Pairing of 52 active electrons in levels of a periodic 6×6 tight-binding lattice: quasi-spin bounds

Above two frozen levels, the model keeps six levels at ε = 0, 1, 2, 3, 4, 5 (in model units), with room for Ω = 4, 4, 10, 4, 4, 4 time-reversed pairs. All 52 electrons are paired (seniority 0). With p_j pairs in level j, and S₊ = Σ S_j₊ creating a pair in any state,
H = 2 p₂ + 4 p₃ + 6 p₄ + 8 p₅ + 10 p₆ − G S₊S₋, G = 0.15.
Bound the lowest energy E in this sector.

Bounds are rounded outwards (lower ones down, upper ones up), and the terms that go into them to the safe side. Gaps come from the printed numbers, unless stated otherwise.

The levels are quasi-spins 2, 2, 5, 2, 2, 2, with S_j₊S_j₋ = p_j(Ω_j − p_j + 1). The Fermi sea p = (4, 4, 10, 4, 4, 0) gives E ≤ 104 − 0.15·(4·1 + 4·1 + 10·1 + 4·1 + 4·1) = 100.1. The total quasi-spin is ≤ 15, so its Casimir gives S₊S₋ ≤ 26·5 = 130 and E ≥ 104 − 0.15·130 = 84.5. The state φ that attains 130 fills each level to 13/15, and has energy (13/15)·144 − 19.5 ≤ 105.300.

Hole pairs as bosons. The full levels have Σ 2ε_jΩ_j = 144, and S₊S₋ = S₋S₊ + 22. Since Ω_j − p_j ≥ S_j₋S_j₊/Ω_j, Cauchy–Schwarz shows that each of the 4 missing pairs takes away at most z, for any z > 10 with G Σ Ω_j/(z − 2ε_j) ≤ 1. At z = 11.489 that sum is 0.15·(4/11.489 + 4/9.489 + 10/7.489 + 4/5.489 + 4/3.489 + 4/1.489) < 1, so E ≥ 144 − 3.3 − 4·11.489 ≥ 94.744.

Two-level pieces. Write H as a sum of five pieces, each with one step of the spectrum and a share of G, so that E is at least the sum of their minima. With q pairs above level k, a piece is tridiagonal in q, for two quasi-spins that Perron–Frobenius makes maximal.
k | piece | quasi-spins | q | lowest ≥
1 | 2 q − 0.0015 S₊S₋ | 2, 13 | 22 to 26 | 43.8285
2 | 2 q − 0.0015 S₊S₋ | 4, 11 | 18 to 22 | 35.8523
3 | 2 q − 0.0375 S₊S₋ | 9, 6 | 8 to 12 | 13.2838
4 | 2 q − 0.0525 S₊S₋ | 11, 4 | 4 to 8 | 4.7646
5 | 2 q − 0.057 S₊S₋ | 13, 2 | 0 to 4 | −2.2822
Piece 1 has diagonal (43.829, 45.853, 47.883, 49.919, 51.961) and off-diagonal −0.0015·(√368, √432, √300, √104). Shifted by −43.8285, its pivots are 0.000500, 0.369, 4.05, 6.09, 8.1 > 0.
Piece 2 has diagonal (35.853, 37.865, 39.883, 41.907, 43.937) and off-diagonal −0.0015·(√608, √840, √756, √440). Shifted by −35.8523, its pivots are 0.000700, 0.0584, 4.00, 6.05, 8.1 > 0.
Piece 3 has diagonal (13.825, 15.375, 17.075, 18.925, 20.925) and off-diagonal −0.0375·(√648, √1020, √1056, √720). Shifted by −13.2838, its pivots are 0.541, 0.407, 0.271, 0.157, 1.2 > 0.
Summing all five, E ≥ 95.447.

Cauchy–Schwarz. Here the hole ordering S₊S₋ = S₋S₊ + 22 does better. With weights w = 0.058, 0.072, 0.236, 0.138, 0.223, 0.273 of sum 1, S₋S₊ ≤ Σ S_j₋S_j₊/w_j, so H ≥ Σ f_j(p_j) − 3.3 with convex f_j:
f₁ = −(0.15/0.058)(p + 1)(4 − p), increments −5.172, 0, 5.172, 10.345
f₂ = 2 p − (0.15/0.072)(p + 1)(4 − p), increments −2.167, 2.000, 6.167, 10.333
f₃ = 4 p − (0.15/0.236)(p + 1)(10 − p), increments −1.085, 0.186, 1.458, 2.729, …, 10.356
f₄ = 6 p − (0.15/0.138)(p + 1)(4 − p), increments 3.826, 6.000, 8.174, 10.348
f₅ = 8 p − (0.15/0.223)(p + 1)(4 − p), increments 6.655, 8.000, 9.345, 10.691
f₆ = 10 p − (0.15/0.273)(p + 1)(4 − p), increments 8.901, 10.000, 11.099, 12.198
The 26 smallest increments end at 10.348 (next: 10.356) and give p = (4, 4, 9, 4, 3, 2), so E ≥ 0 + 8 + 29.644 + 24 + 21.3094 + 16.7032 − 3.3 ≥ 96.356.

Barta. No off-diagonal element of H is positive, so E is at least the least local energy Hψ/ψ of any ψ > 0. With the amplitude Π x_j^p_j on each placement of the 26 pairs, Hψ/ψ = Σ 2ε_j p_j − G[26 + (Σ p_j/x_j)(Σ (Ω_j − p_j) x_j)]. For x = 1, 0.826, 0.652, 0.478, 0.304, 0.13, the five lowest of the 126 fillings p and the highest are
(4, 4, 10, 4, 4, 0): 104 − 0.15·(26 + 45.7062·0.52) ≥ 96.534
(4, 4, 10, 4, 0, 4): 112 − 0.15·(26 + 63.3175·1.216) ≥ 96.550
(4, 4, 10, 0, 4, 4): 120 − 0.15·(26 + 68.1072·1.912) ≥ 96.566
(4, 4, 6, 4, 4, 4): 128 − 0.15·(26 + 70.3404·2.608) ≥ 96.582
(4, 0, 10, 4, 4, 4): 136 − 0.15·(26 + 71.6328·3.304) ≥ 96.598
(2, 4, 10, 4, 4, 2): 124 − 0.15·(26 + 59.0908·2.26) ≥ 100.068
So E ≥ 96.534.

The projected BCS state (S₁₊ + 0.81 S₂₊ + 0.61 S₃₊ + 0.42 S₄₊ + 0.24 S₅₊ + 0.1 S₆₊)²⁶|0⟩/26! has a squared norm of about 1.20×10⁻¹², the t²⁶ coefficient of (1 + t)⁴ (1 + 0.6561 t)⁴ (1 + 0.3721 t)¹⁰ (1 + 0.1764 t)⁴ (1 + 0.0576 t)⁴ (1 + 0.01 t)⁴. It has ⟨p⟩ ≈ 3.95, 3.92, 9.67, 3.73, 3.23, 1.50 and, from unrounded values, Σ 2ε_j⟨p_j⟩ ≤ 109.74429 and ⟨S₊S₋⟩ ≥ 81.38618, so E ≤ 109.74429 − 0.15·81.38618 ≤ 97.5364. Barta's least and greatest local energies Hψ/ψ for a converged ψ > 0 (126 components, 30 ms) give 97.5125 ≤ E ≤ 97.5126, with ⟨p⟩ ≈ 3.95, 3.92, 9.66, 3.73, 3.23, 1.51. That upper bound is a gain of 2.5874 on the sea, of which this projected state misses 0.92%.

The column G = 0.15 gives the gap from each lower bound above to 97.5126, as a share of that gain. The other two use their own gains, and retuned, unrounded bounds.
method | G = 0.0375 | G = 0.15 | G = 0.6 | time
Casimir | 9427% | 503% | 43% | <1 ms
bosons | 4.2% | 107% | 17% | 0.1 s
two-level pieces | 296% | 80% | 3.1% | 60 ms
Cauchy–Schwarz | 0.25% | 45% | 17% | 0.1 s
Barta | 262% | 38% | 0.56% | 40 ms